Lowest level of a pentomino with free and hard walls

A · ·
B C D
E · ·

In the union of these 5 unit squares, a particle has the energy ∫|∇ψ|² + ∮αψ², so that ∂ψ/∂n + αψ = 0 on the boundary. Here α = ∞ (hard, ψ = 0) along the left of ABE, the bottom of CD and the top of CD; and α = 0 (free, or Neumann) on every other wall. Bound the lowest eigenvalue λ, in the continuum. How does λ respond to a change of one wall?

Bounds are rounded outwards (lower ones down, upper ones up). Gaps come from the printed bounds.

Along a straight run of squares, the energy per unit probability is at least the lowest level of an interval with the same length and end coefficients.

direction | runs | length | α at the ends | level ≥
along x | A, E | 1 | 0, ∞ | 2.46
along x | BCD | 3 | 0, ∞ | 0.27
along y | ABE | 3 | 0, 0 | 0
along y | C, D | 1 | ∞, ∞ | 9.86

No square's two runs are cheaper than B's, so slicing gives λ ≥ 0.27.

From above, try a piecewise bilinear ψ with these corner values:

 0  0  ·  ·
 0  0  0  0
 0  0  0  0
 0 10  ·  ·

Summed over A to E, ∫|∇ψ|² = (0 + 0 + 0 + 0 + 400)/6 = 200/3 and ∫ψ² = (0 + 0 + 0 + 0 + 400)/36 = 100/9. So λ ≤ 6.

Hersch's method gives each shared edge its own number p, and adds p∫ψ² over that edge to the energy on one side and −p∫ψ² on the other, which changes nothing in total. Each square then separates into intervals with these Robin coefficients at their ends (α at walls), and λ is at least the lowest square's level. The table gives each interval's two coefficients and its ground state, with rounded constants and coordinates measured within the square, and adds up the exact levels, each rounded down.

square | x ends: ground state | y ends: ground state | level ≥
A | (∞, 0): sin(πx/2) | (1, 0): cos(0.860(1−y)) | 2.46 + 0.74 = 3.20
B | (∞, 2.5): sin(2.38x) | (−1, −1): cosh(1.54y − 0.77) | 5.66 − 2.39 = 3.27
C | (−2.5, 2.5): exp(−2.5x) | (∞, ∞): sin(πy) | −6.25 + 9.86 = 3.61
D | (−2.5, 0): cosh(2.53(1−x)) | (∞, ∞): sin(πy) | −6.42 + 9.86 = 3.44
E | (∞, 0): sin(πx/2) | (0, 1): cos(0.860y) | 2.46 + 0.74 = 3.20

Hence λ ≥ 3.20, set by A and E. Subdividing tightens this. Each row below uses the optimal p on its grid for the lower bound, and Rayleigh–Ritz with piecewise biquadratic functions for the upper one. Graded parts grow as 1:3:5:… from both ends.

parts per side | numbers p | functions | lower | upper | gap/upper | time
1 | 4 | 16 | 3.22 | 4.07 | 21% | 7 ms
2 equal | 28 | 74 | 3.24 | 3.90 | 17% | 10 ms
4 graded | 136 | 310 | 3.44 | 3.75 | 8.3% | 20 ms
8 graded | 592 | 1262 | 3.55 | 3.69 | 3.8% | 70 ms
16 graded | 2464 | 5086 | 3.609 | 3.667 | 1.6% | 0.3 s

With a single wall changed, the same two methods give these enclosures of λ, for seven of the eight walls.

wall | α | lower | upper
bottom of CD | ∞ → 0 | 2.604 | 2.617
top of CD | ∞ → 0 | 2.604 | 2.617
left of ABE | ∞ → 0 | 0.624 | 0.669
bottom of E | 0 → ∞ | 3.755 | 3.826
right of D | 0 → ∞ | 3.591 | 3.674
right of E | 0 → ∞ | 3.774 | 3.842
right of A | 0 → ∞ | 3.774 | 3.842